Raising a 2-RDM bound without knowing the answer: 12 electrons in 9 orbitals of dinitrogen tetroxide with its N4–O6 bond stretched to 2.55 Å

Dinitrogen tetroxide (N₂O₄, SMILES O=[N+]([O-])[N+](=O)[O-], with its heavy atoms numbered from the left), with its N4–O6 bond stretched from 1.18 to 2.55 Å. It lies in the xy plane. Bond lengths in Å: N2–N4 1.71; N4–O5 1.18. We keep 12 electrons in 9 atom-centred combinations of RHF/6-31G orbitals, and freeze the other 34. They are 1 = sp(N4), 2 = sp(N2→N4), 3 = p(N4→N2), 4 = pz(N4), 5 = pz(O5), 6 = p(O5), 7 = p(O6), 8 = pz(O6), 9 = p′(O6).

H = Σ h_pq E_pq + ½ Σ (pq|rs)(E_pq E_rs − δ_qr E_ps), where E_pq = a_p†a_q + b_p†b_q, and a and b annihilate up and down electrons. Our bounds are for this finite model, defined by these rounded integrals, with h_pq = h_qp, (pq|rs) = (qp|rs) = (rs|pq) and all others zero. Repulsion integrals under 2 were replaced by their mean field. All energies are in millihartree.
h11 = −5073, h22 = −3721, h33 = −4821, h44 = −4810, h55 = −4403, h66 = −4419, h77 = −4237, h88 = −4236, h99 = −4301, h12 = −133, h13 = −96, h16 = −57, h19 = 8, h23 = −340, h26 = −13, h27 = −3, h29 = 11, h36 = 157, h37 = 5, h39 = −28, h45 = −104, h48 = 3, h58 = 2, h67 = 1, h69 = −10, h79 = 2
(11|11) = 811, (11|22) = 339, (11|33) = 646, (11|44) = 689, (11|55) = 332, (11|66) = 332, (11|77) = 235, (11|88) = 235, (11|99) = 250, (22|22) = 879, (22|33) = 424, (22|44) = 348, (22|55) = 240, (22|66) = 245, (22|77) = 157, (22|88) = 156, (22|99) = 161, (33|33) = 739, (33|44) = 661, (33|55) = 365, (33|66) = 371, (33|77) = 193, (33|88) = 193, (33|99) = 203, (44|44) = 756, (44|55) = 385, (44|66) = 377, (44|77) = 202, (44|88) = 202, (44|99) = 212, (55|55) = 823, (55|66) = 743, (55|77) = 148, (55|88) = 148, (55|99) = 152, (66|66) = 830, (66|77) = 149, (66|88) = 149, (66|99) = 153, (77|77) = 801, (77|88) = 721, (77|99) = 722, (88|88) = 801, (88|99) = 722, (99|99) = 803
(12|12) = 3, (13|13) = 85, (14|14) = 112, (19|19) = 2, (23|23) = 11, (34|34) = 45, (36|36) = 4, (45|45) = 5, (56|56) = 42, (78|78) = 40, (79|79) = 40, (89|89) = 40
(11|12) = 9, (11|13) = −16, (11|16) = −3, (11|19) = −3, (11|29) = −2, (11|36) = 3, (11|39) = 4, (11|45) = −17, (22|12) = −22, (22|13) = 58, (22|16) = 4, (22|23) = 19, (22|26) = −4, (22|29) = −2, (22|36) = 5, (22|45) = −2, (22|79) = −2, (33|12) = 8, (33|13) = 46, (33|16) = 6, (33|19) = −2, (33|23) = 12, (33|36) = 3, (33|37) = 2, (33|39) = 7, (33|45) = −12, (33|48) = −2, (44|12) = 8, (44|13) = 14, (44|16) = 3, (44|19) = −3, (44|23) = 4, (44|37) = 2, (44|39) = 6, (44|45) = −12, (44|48) = −2, (55|12) = 5, (55|13) = −9, (55|23) = 3, (55|26) = −2, (55|39) = 2, (55|45) = −14, (66|12) = 5, (66|13) = −12, (66|16) = −2, (66|23) = 3, (66|26) = −2, (66|39) = 2, (66|45) = −13, (77|12) = 2, (77|13) = −11, (77|16) = −2, (77|19) = −14, (77|39) = 6, (77|48) = −3, (77|69) = 5, (88|12) = 2, (88|13) = −11, (88|16) = −2, (88|19) = −14, (88|39) = 6, (88|48) = −3, (88|69) = 5, (99|12) = 2, (99|13) = −13, (99|16) = −2, (99|19) = −16, (99|39) = 7, (99|48) = −2, (99|69) = 5
(12|13) = −4, (12|23) = 2, (13|16) = 3, (13|23) = 12, (13|36) = 6, (13|45) = −2, (14|15) = −7, (14|24) = 4, (14|34) = 24, (14|35) = −3, (14|89) = 2, (15|34) = −2, (34|56) = −3, (36|45) = −2

We want a good lower bound on the energy E of the lowest singlet, and will compare with a trial state only at the end. The variational 2-RDM (two-electron reduced density matrix) lower bound, or bootstrap, is a semidefinite program. Its unknowns are the one- and two-body moments (expectation values), and it minimizes ⟨H⟩ under conditions that the true state meets. The moments that it finds, the minimizer, need not be those of any state. They can be taken real, and averaged over spin rotations and the changes of orbitals' signs that leave H unchanged. We start with the sum rules ⟨N⟩ = 12, ⟨E_pq N⟩ = 12⟨E_pq⟩ and ⟨S²⟩ = 0, and with ⟨O†O⟩ ≥ 0 for every O that removes two electrons (the P condition), adds two (Q) or moves one (G). At each step we try further conditions, going on to larger ones, up to a limit, if none gains much. We shortlist them by their results, and from that list keep the cheapest that gains at least three quarters as much as the best.

For orbital 1, say, α1 = a1†a1, β1 = b1†b1, α1′ = 1 − α1, n1 = E11, m1 = 2 − n1, q1 = n1 − 1, S1 is its spin, and z1 and s1 project on zero and single occupation. Numbers are computed in floating point unless they are called proved. Proved bounds are rounded outwards. Unproved energies and gains can be off by 1 in their last digit, as we round them so that they add up. Working uses the printed numbers, an expectation value given without working uses the unrounded moments, and a 0 may be a small number rounded.

Step 1. P, Q and G give −31632.303. We show a few of the moments, rounded, in units of 10⁻⁴.
moment | meaning | minimizer
m8 | holes in pz(O6) | 3507
q9 | excess electrons in p′(O6) | −3219
m7 | holes in p(O6) | 2887
q4q5 | excess electrons in pz(N4) times excess electrons in pz(O5) | −2988
q2q3 | excess electrons in sp(N2→N4) times excess electrons in p(N4→N2) | −2662
m8q9 | holes in pz(O6) times excess electrons in p′(O6) | 2225
S4·S5 | spin correlation of pz(N4) and pz(O5) | −4386
S2·S3 | spin correlation of sp(N2→N4) and p(N4→N2) | −3643
S3·S6 | spin correlation of p(N4→N2) and p(O5) | −838
E32 | an electron from sp(N2→N4) to p(N4→N2) | 8109
E54 | an electron from pz(N4) to pz(O5) | 8101
E54E36 | electrons from pz(N4) to pz(O5) and from p(O5) to p(N4→N2) | −5358

Erdahl's T1 condition is ⟨O†O + OO†⟩ ≥ 0 for any sum O of products of three annihilators. The three-body terms cancel. T2 is like T1, but for products of a creator followed by two annihilators. The negative eigenvalues of the whole T1 matrix, over spin orbitals, add up to −5543 in those units, with most weight on products of the orbitals 236 (6%), 445 (5%), 234 (4%) and 239 (4%). Those of T2 add up to −43500, led by 8†45 (2%), 4†23 (1%), 9†23 (1%) and 9†45 (1%).

To find the numbered tests, we scan thousands of simple inequalities at the minimizer, and pick a few that it breaks, favouring short ones with a large estimated gain.

(1) X = q4 + q5, the electrons in pz(N4) and pz(O5) less 2, takes integer values, so X² ≥ X.
⟨X⟩ = ⟨q4 + q5⟩ = −1075 + 2232 = 1157
⟨X²⟩ = ⟨2 − s4 − s5 + 2 q4q5⟩ = 20000 − 6892 − 6509 + 2(−2988) = 623
⟨½X(X − 1)⟩ = ½(623) − ½(1157) = −267, which is impossible.

(2) This tests the amplitude for moving two electrons from pz(N4) and p(O5) to p(N4→N2) and pz(O5) with the T2 operators u = a4†a2a3, v = a5†a2a6 and w = b4†a2b3, writing (u,v) for ⟨u†v + vu†⟩.
(u,u) = ⟨α2α3α4′ + α2′α3′α4⟩ = ⟨α4 + α2α3 − α2α4 − α3α4⟩ = 4462 + 1144 − 2682 − 2226 = 698
(v,v) = ⟨α2α5′α6 + α2′α5α6′⟩ = ⟨α2 − α2α5 − α2α6′ + α5α6′⟩ = 6090 − 3822 − 1225 + 1053 = 2096
(w,w) = ⟨α2β3β4′ + α2′β3′β4⟩ = ⟨β4 + α2β3 − α2β4 − β3β4⟩ = 4462 + 3573 − 2762 − 2226 = 3047
(u,v) = ⟨a3†a5†a6a4⟩ = 1268
(u,w) = ⟨a3†b4†b3a4⟩ = −308
(v,w) = ⟨a5†b3†b4a6⟩ = −143
For O = 12u − 7v + w, (O,O) = 144(698) + 49(2096) + 3047 − 168(1268) + 24(−308) − 14(−143) = −12151, which is impossible.

T2′ extends T2 by letting each of its two squares add its own single annihilators, on any of the same orbitals, to O. Braces limit O to some orbitals. Three sets in braces give the orbitals for each of O's three factors. Doublet or quartet limits O to that spin.
A condition's cost is its number of Lagrange multipliers: one for an equation or inequality, and r(r + 1)/2 for each spin block with r rows, which makes 10044 for P, Q and G. Its least eigenvalue is that of its matrix at the current minimizer, in the moments' units, with a row for each distinct product of operators. Its gain is the rise in the bound when we add it and solve again.
To search for good orbitals for a type of condition, we estimate the gains of many choices, solve with up to three of the most promising, and list the best. Other candidates may just take the orbitals of a numbered test. In all we solve with 12 conditions, and list 9.
condition | cost | least eigenvalue | gain
(1) alone | 1 | – | 1.190
(2) with any coefficients | 6 | −62 | 0.917
(1) for every choice of orbitals | 36 | – | 1.190
T2 on {4,5}†{2}{3,6} | 46 | −164 | 2.116
T1 on {2,3,6}{2,3,6}{1,2,6,7} | 379 | −146 | 1.698
T1 on {1,2,3,6,9} | 875 | −154 | 3.095
T2 on {4,5}†{3,6}{1,2,3,7,9} | 912 | −210 | 3.275
T2′ on {4,5}†{3,6}{1,2,3,9} | 1095 | −209 | 3.194
quartet T2 on {2,3,4,6,9} | 1275 | −146 | 0.569
We keep T1 on {1,2,3,6,9}, and the bound rises to −31629.208.

Step 2. From here on we mostly pick moments that have changed a lot, or that a test below depends on.
moment | meaning | last minimizer | minimizer
m1m6 | holes in sp(N4) times holes in p(O5) | 285 | 215
q4m7 | excess electrons in pz(N4) times holes in p(O6) | −392 | −651
S4·S7 | spin correlation of pz(N4) and p(O6) | −347 | −184
S6·S9 | spin correlation of p(O5) and p′(O6) | −403 | −223
E54 | an electron from pz(N4) to pz(O5) | 8101 | 8246

The negative eigenvalues of T1 add up to −4310, led by 459 (8%), 458 (5%), 234 (5%) and 445 (5%). Those of T2 add up to −38373, led by 8†45 (1%), 7†45 (1%), 4†23 (1%) and 9†23 (1%).

(3) X = α4 + β4 + α5 + β5 + α7′ − 2 takes integer values, so X(X − 1) ≥ 0.
⟨½X(X − 1)⟩ = ⟨3 − 2 α4 − 2 β4 − 2 α5 − 2 β5 − 2 α7′ + α4β4 + α4α5 + β4α5 + α4β5 + β4β5 + α4α7′ + β4α7′ + α5β5 + α5α7′ + β5α7′⟩ = 30000 − 2(4428) − 2(4428) − 2(6031) − 2(6031) − 2(1434) + 1001 + 462 + 3504 + 3504 + 462 + 616 + 493 + 2734 + 822 + 847 = −259, which is impossible.

(4) X = m1 + m6 − q2 − q3, or 6 less the electrons in sp(N4), sp(N2→N4), p(N4→N2) and p(O5), takes integer values, so X² ≥ X.
⟨X⟩ = ⟨m1 + m6 − q2 − q3⟩ = 723 + 2622 − 2234 − (−89) = 1200
⟨X²⟩ = ⟨2 + m1 + m6 + 2 z1 − s2 − s3 + 2 z6 − 2 m1q2 − 2 m1q3 + 2 m1m6 + 2 q2q3 − 2 q2m6 − 2 q3m6⟩ = 20000 + 723 + 2622 + 2(106) − 6239 − 5894 + 2(54) − 2(189) − 2(273) + 2(215) + 2(−2699) − 2(1027) − 2(1256) = 1074
⟨½X(X − 1)⟩ = ½(1074) − ½(1200) = −63, which is impossible.

We can ask that a few orbitals have a positive reduced density matrix, with only the electron numbers and spins that the other orbitals can complete. Its higher moments are new unknowns, shared with any other condition on those orbitals. A density matrix has a row for each allowed state. Higher moments are chosen to make the least eigenvalue as large as possible, even where kept conditions share them.
We solve with 14 conditions, and list 9.
condition | cost | least eigenvalue | gain
(4) alone | 1 | – | 0.059
(3) alone | 1 | – | 0.060
density matrix of {1,4,5} | 105 | −8.4 | 1.339
(3) for every choice of orbitals | 252 | – | 0.060
T2 on {2,3,6}†{2,3}{4,5} | 378 | −147 | 1.133
T1 on {1,2,3,4,5} | 875 | −142 | 1.200
T2 on {4,5}†{3,6}{1,2,3,7,9} | 912 | −163 | 2.097
T2′ on {2,3,6}†{4,5}{2,3,6} | 1252 | −220 | 2.189
T1 on {1,4,5}{1,3,4,6}{1,2,3,5,6} | 1901 | −154 | 2.606
We keep T2 on {4,5}†{3,6}{1,2,3,7,9}, and the bound rises to −31627.111.

Step 3.
moment | meaning | last minimizer | minimizer
q5m8 | excess electrons in pz(O5) times holes in pz(O6) | 939 | 818
S2·S8 | spin correlation of sp(N2→N4) and pz(O6) | −133 | 52
S5·S7 | spin correlation of pz(O5) and p(O6) | 38 | −71
S5·S9 | spin correlation of pz(O5) and p′(O6) | −287 | −59
E32 | an electron from sp(N2→N4) to p(N4→N2) | 8175 | 8222

The negative eigenvalues of T1 add up to −3273, led by 459 (8%), 445 (5%), 234 (4%) and 235 (3%). Those of T2 add up to −34592, led by 8†45 (2%), 9†23 (1%), 7†45 (1%) and 9†45 (1%).

(5) X = α4 + α5 + β7′ + β8′ − 1 takes integer values, so X(X − 1) ≥ 0.
⟨½X(X − 1)⟩ = ⟨1 − α4 − α5 − β7′ − β8′ + α4α5 + α4β7′ + α4β8′ + α5β7′ + α5β8′ + β7′β8′⟩ = 10000 − 4429 − 6029 − 1418 − 1616 + 461 + 552 + 635 + 809 + 926 + 6 = −103, which is impossible.

A triangle inequality says that the probabilities of an occupation pattern on three spin orbitals and of its opposite have a nonnegative sum.
We solve with 16 conditions, and list 11.
condition | cost | least eigenvalue | gain
(5) alone | 1 | – | 0.034
T1 on {1,4,5,6} | 220 | −97 | 0.513
density matrix of {4,5,7,8} | 902 | −2.8 | 0.181
quartet T2 on {1,2,3,4,9} | 1275 | −36 | 0.292
all triangle inequalities | 1632 | −54 | 0.037
density matrices of {1,2,3,4} and {1,3,4,5} | 1804 | −2.0 | 2.580
T1 on {1,4,5}{1,3,4,6}{1,2,3,5,6} | 1901 | −116 | 1.050
T1 on {1,4,5}{2,3,5,6}{1,2,3,4,6} | 2020 | −123 | 1.182
T1 on {1,2,3,4,5,6} | 2695 | −125 | 1.411
quartet T2 on {1,2,3,4,5,6} | 4095 | −37 | 0.823
T2′ on {1,3,4,5,8}†{1,4,5}{4,8,9} | 5573 | −94 | 0.500
We keep the density matrices of {1,2,3,4} and {1,3,4,5}, and the bound rises to −31624.531.

Step 4.
moment | meaning | last minimizer | minimizer
S2·S4 | spin correlation of sp(N2→N4) and pz(N4) | −216 | −112
S5·S8 | spin correlation of pz(O5) and pz(O6) | −258 | −113
S8·S9 | spin correlation of pz(O6) and p′(O6) | 45 | −89
E32 | an electron from sp(N2→N4) to p(N4→N2) | 8222 | 8265
E54 | an electron from pz(N4) to pz(O5) | 8294 | 8441

The negative eigenvalues of T1 add up to −3281, led by 234 (5%), 459 (4%), 899 (4%) and 799 (4%). Those of T2 add up to −29940, led by 9†45 (2%), 8†45 (1%), 8†89 (1%) and 7†45 (1%).

Three-positivity is ⟨O†O⟩ ≥ 0 for every O with terms of degree one and three, with the three-body moments as new unknowns.
We solve with 15 conditions, and list 11.
condition | cost | least eigenvalue | gain
T1 on {1,3,4,5,6} | 875 | −38 | 0.183
density matrix of {1,4,5,6} | 902 | −0.79 | 1.023
all triangle inequalities | 1632 | −14 | 0.001
T1 on {1,2,3,4,5,6} | 2695 | −83 | 0.618
three-positivity on {1,4,5,6} | 5732 | −17 | 0.676
T1 on {1,3,4,5}{1,2,5,6,9}{2,3,4,5,6,9} | 5848 | −93 | 0.956
T2 on {2,3,4,5,6}†{2,4,5}{3,4,6,9} | 8210 | −111 | 0.663
T1 on {1,2,3,4,5,6,7,9} | 15792 | −98 | 1.344
three-positivity on {2,3,4,5,6} | 21330 | −70 | 2.590
all of T1 | 32490 | −143 | 1.610
T2′ on {1,2,3,5,6,7,8,9}†{2,4,5,8}{2,3,4,5,8,9} | 44003 | −232 | 1.144
We keep three-positivity on {2,3,4,5,6}, and the bound rises to −31621.941.

Step 5.
moment | meaning | last minimizer | minimizer
q9 | excess electrons in p′(O6) | −3800 | −3930
m8q9 | holes in pz(O6) times excess electrons in p′(O6) | 2323 | 2383
S2·S9 | spin correlation of sp(N2→N4) and p′(O6) | −201 | −64
S4·S8 | spin correlation of pz(N4) and pz(O6) | −351 | −189
E54 | an electron from pz(N4) to pz(O5) | 8441 | 8626

The negative eigenvalues of T1 add up to −2436, led by 458 (7%), 459 (4%), 239 (4%) and 899 (4%). Those of T2 add up to −23680, led by 9†45 (2%), 8†89 (2%), 1†19 (1%) and 8†19 (1%).

(6) X = m7 + m8 − q9, or 5 less the electrons in p(O6), pz(O6) and p′(O6), takes integer values, so X² ≥ X.
⟨X⟩ = ⟨m7 + m8 − q9⟩ = 2820 + 2871 − (−3930) = 9621
⟨X²⟩ = ⟨1 + m7 + m8 + 2 z7 + 2 z8 − s9 + 2 m7m8 − 2 m7q9 − 2 m8q9⟩ = 10000 + 2820 + 2871 + 2(1216) + 2(1140) − 1149 + 2(15) − 2(2485) − 2(2383) = 9548
⟨½X(X − 1)⟩ = ½(9548) − ½(9621) = −36.5, which is impossible.

We solve with 5 conditions, and list 4.
condition | cost | least eigenvalue | gain
(6) alone | 1 | – | 0.113
density matrix of {4,5,8,9} | 902 | −2.2 | 0.121
all of T1 | 32490 | −117 | 0.801
T2 on {1,4,5,6,8,9}†{1,2,4,5,8}{3,4,5,6,8,9} | 57411 | −184 | 0.632
We keep all of T1, and the bound rises to −31621.140.

We stop here, as the conditions' gains have become small next to their total so far.

How much is still missing? The bound has risen by 11.163, while the sum of T2's negative eigenvalues, in units of 10⁻³, has gone from −4350 to −1383. But that sum can't see what T2 itself misses, so a small one doesn't mean a small gap. To know, we need an upper bound.
A configuration lists the number of electrons in each orbital. The upper bound comes from a trial state, here the lowest singlet eigenvector, at −31615.835. Its main configurations, with their weights rounded down, are 211112220 24.3%, 220112220 10.8%, 211022220 6.6%, 211112022 4.6%, 211112202 4.4%, 202112220 3.9%. So the gap was 16.468 and is now 5.305, with 68% of it closed.

These five additions cost 57411. Leaving out each addition in turn would lose 0.000, 0.000, 1.269, 1.781 and 0.801. So T2 on {4,5}†{3,6}{1,2,3,7,9}, for one, could now be dropped. For comparison, P, Q and G would leave 8.842 with all of T1 at a cost of 32490, or 1.310 with all of T2′ at a cost of 332028.

For the conditions that we kept, the Lagrange multipliers write H as a constant plus terms with nonnegative expectation values (a sum-of-squares certificate, too long to print). Rounding them and the trial state, checking in exact arithmetic and rounding the result outwards proves −31621.141 ≤ E ≤ −31615.835.
Evaluating the certificate in the trial state shows where the remaining gap is, rounded so as to add up: 1.073 in Q, 1.860 in G, 0.451 in the density matrices of {1,2,3,4} and {1,3,4,5}, 0.596 in three-positivity on {2,3,4,5,6} and 1.325 in all of T1. The other conditions have under 0.001 each.